The spin of five strongly repelling electrons on a ring of 9 sites with bonds to first and second neighbours

The nine sites have one orbital each, and the 18 bonds are 1–2–…–9, 1–3, 1–8, 1–9, 2–4, 2–9, 3–5, 4–6, 5–7, 6–8 and 7–9. The Hamiltonian is H = −t Σ hᵢⱼ + U Σ nᵢ↑nᵢ↓, where hᵢⱼ = Σσ (c†ᵢσ cⱼσ + h.c.) hops along a bond. Here t = 1, so energies are in units of t.

This finite Hubbard model holds five electrons, and E(S) is its lowest energy with total spin S. Which spin does the ground state have at large U, and from which U on can that be proved?

Each U that suffices for the proof is rounded up, as are bounds marked ≤. Ratios come from the printed numbers.

The one-electron levels are −4, −1.8794 (twice), 0.3473 (twice), 1.5321 (twice) and 2 (twice). The fully polarized state fills the lowest five, for an energy of −7.0642 at any U. Let T be the hopping, P project on states with no doubly occupied site, and Q = 1 − P. At U = ∞ only PTP is left.

S | multiplets in P | in Q | lowest of T | lowest of PTP
1/2 | 630 | 1260 | −13.6382 | −8.6125
3/2 | 504 | 504 | −11.4115 | −8.1206
5/2 | 126 | 0 | −7.0642 | −7.0642

The doublet wins at U = ∞, and since that state feels no repulsion, its energy E* ≈ −8.6125 is an upper bound at every U. For another spin, let γ be the height of PTP above E*, and κ the depth of T below E*, so that Q(H − E*)Q ≥ U − κ. With B = QTP, the Schur complement shows that this spin lies above E* once U > κ + ‖B(PTP − E*)⁻¹B†‖, and more crudely once U > κ + ‖B‖²/γ. For S = 3/2 the crude value is about 2.7990 + 19.07/0.4919. Keeping all of QHQ gives the exact U at which the spin passes E*. Each value is rounded up and verified (0.7 s in all), and covers every larger U. S = 5/2 has no states in Q, and stays above E*.

S | κ | γ | ‖B‖² | U that suffices: crude | with the resolvent | with all of QHQ
3/2 | 2.7990 | 0.4919 | 19.07 | 41.6 | 34.9 | 28.8

So the ground state is a doublet for every U ≥ 28.8. The crude test asks for 1.44 times that, and the resolvent for 1.21 times. The doublet's own energy is lower at finite U, and an upper bound found at one U holds for all smaller U. Using it in place of E* extends the proof a step at a time.

from U | E(1/2) ≤ | first other spin to reach it | proved down to U
28.8 | −9.4105 | 3/2 | 8.83
8.83 | −10.6526 | 3/2 | 2.02
2.02 | −12.5075 | none | 0

Together these prove S = 1/2 for all U ≥ 0. Uncertified values of E(S) − E*, for the spins that depend on U, are:

U | S = 1/2 | S = 3/2
1 | −4.415 | −2.390
2 | −3.904 | −2.046
5 | −2.825 | −1.319
10 | −1.876 | −0.689
20 | −1.096 | −0.187
50 | −0.481 | 0.198
100 | −0.247 | 0.342

Other electron numbers N < 9 go the same way, where no spin has over 2600 multiplets.

N | E* | other S | κ | γ | ‖B‖² | U with the resolvent | with all of QHQ
2 | −7.1760 (S = 0) | 1 | −1.2966 | 1.2966 | 0.00 | 0 | 0
3 | −8.1664 (S = 1/2) | 3/2 | −0.4076 | 0.4076 | 0.00 | 0 | 0
4 | −8.9204 (S = 1) | 0 | 2.8384 | 0.4888 | 28.73 | 42.6 | 35.2
4 | the same | 2 | −1.5089 | 1.5089 | 0.00 | 0 | 0